Casimir inequalities for the spin-(½, 1) Heisenberg two-leg ladder

Each cell n ∈ ℤ has spins aₙ and bₙ of lengths ½ and 1 (ħ = 1), and

H = Σₙ [4 (aₙ·aₙ₊₁ + bₙ·bₙ₊₁) + aₙ·bₙ].

Bound the ground-state energy per cell, e, in exact rationals by adding angular momenta.

Bounds and percentage ranges are rounded outwards (lower ends down, upper ends up), but a fraction's decimal after ≈ is rounded to the nearest. The gap and percentages come from the printed bounds.

Averaged over n, let x = ⟨aₙ·aₙ₊₁⟩, y = ⟨bₙ·bₙ₊₁⟩ and z = ⟨aₙ·bₙ⟩, so that e = 4x + 4y + z. A block here is two groups of spins, with one coupling inside each and one between them. The pairs in a group of total length A add up to [A(A + 1) − Σs(s + 1)]/2, and groups of lengths A ≥ B have a scalar product in [−B(A + 1), AB]. A block's lowest level is a linear inequality on the means, and a linear program combines these.

Single bonds give x ≥ −3/4, y ≥ −2 and z ≥ −1, so e ≥ −3 − 8 − 1 = −12.

Blocks of three spins:
- a₂·(a₁ + a₃) ≥ −½×(1 + 1), so x ≥ −1/2 (the last optimum had −3/4).
- a₁·(b₁ + a₂) ≥ −½×(3/2 + 1), so x + z ≥ −5/4 (was −7/4).
- b₂·(b₁ + b₃) ≥ −1×(2 + 1), so y ≥ −3/2 (was −2).
Then e = 3x + (x + z) + 4y ≥ −3/2 − 5/4 − 6 = −35/4 = −8.75. An optimal point is x = −1/2, y = −3/2, z = −3/4.

Blocks of four spins:
- b₂·(b₁ + a₂ + b₃) ≥ −1×(5/2 + 1), so 2y + z ≥ −7/2 (was −15/4).
Then e = 4x + 2y + (2y + z) ≥ −2 − 3 − 7/2 = −17/2 = −8.5. An optimal point is x = −1/2, y = −3/2, z = −1/2. Such blocks of five or six gain nothing in x, y and z alone.

All two-group blocks of up to six among seven consecutive spins (ordered a₁, b₁, a₂, …), with 10 unknowns, stay at −17/2.

From above, take products of blocks in which two groups at full length are coupled to their least total spin. The projection theorem gives the moments, and a bond between blocks has their product. Periods of 1, 2, 3 and 4 cells were searched.
- Single spins, repeated every two cells: point a₁, b₂ up and b₁, a₂ down. Then x = −1/4, y = −1 and z = −1/2, so e ≤ −11/2 = −5.5.
- Pairs: nothing lower was found.
- Up to five spins, repeated every four cells: couple a₁ + a₃ (spin 1) with a₂ to total spin ½, pointing up, so that, for example, ⟨a₁·a₂⟩ = −1/2, ⟨aᶻ₁⟩ = 1/3 and ⟨aᶻ₂⟩ = −1/6; couple b₃ + a₄ + b₅ (spin 5/2) with b₄ to total spin 3/2, pointing down, so that, for example, ⟨a₄·b₄⟩ = −7/10, ⟨b₃·b₄⟩ = −7/5, ⟨aᶻ₄⟩ = −21/50, ⟨bᶻ₃⟩ = −21/25 and ⟨bᶻ₄⟩ = 3/5; point b₂ up. Then x = (−2×1/2 − 2×7/50)/4 = −8/25, y = (−2×21/25 − 2×7/5)/4 = −28/25 and z = (−2×7/25 − 1/6 − 7/10)/4 = −107/300, so e ≤ −367/60 ≈ −6.1167.

Numerically, weighted clusters of 10 spins certify e ≥ −7.815 (0.5 s for the best cluster tried), and a matrix-product state of bond dimension 32 certifies e ≤ −7.583 (0.9 s). The gap between the rational bounds −17/2 and −367/60 is 2.38, about 31% of |e| ≈ 7.583. By the numerical bounds, the rational lower bound's own error is 28 to 39% of that gap.

The matrix-product state has x = −0.4273, y = −1.3783 and z = −0.3609 (uncertified). Its excess over −17/2, which includes its own error, is the sum of each inequality's slack times its multiplier:

inequality | slack | multiplier | product
x ≥ −1/2 | 0.0727 | 4 | 0.2908
y ≥ −3/2 | 0.1217 | 2 | 0.2434
2y + z ≥ −7/2 | 0.3825 | 1 | 0.3825

These products, from the rounded means, add up to 0.9167.

With coupling J on the z bonds, e = 4x + 4y + Jz. Other blocks then matter too:
- a₂·(a₁ + b₂ + a₃) ≥ −½×(2 + 1), so 2x + z ≥ −3/2.

J | optimal x, y, z | e ≥
0 to 4 | −1/2, −3/2, −1/2 | −8 − (1/2)J
4 to 16 | −1/4, −5/4, −1 | −6 − J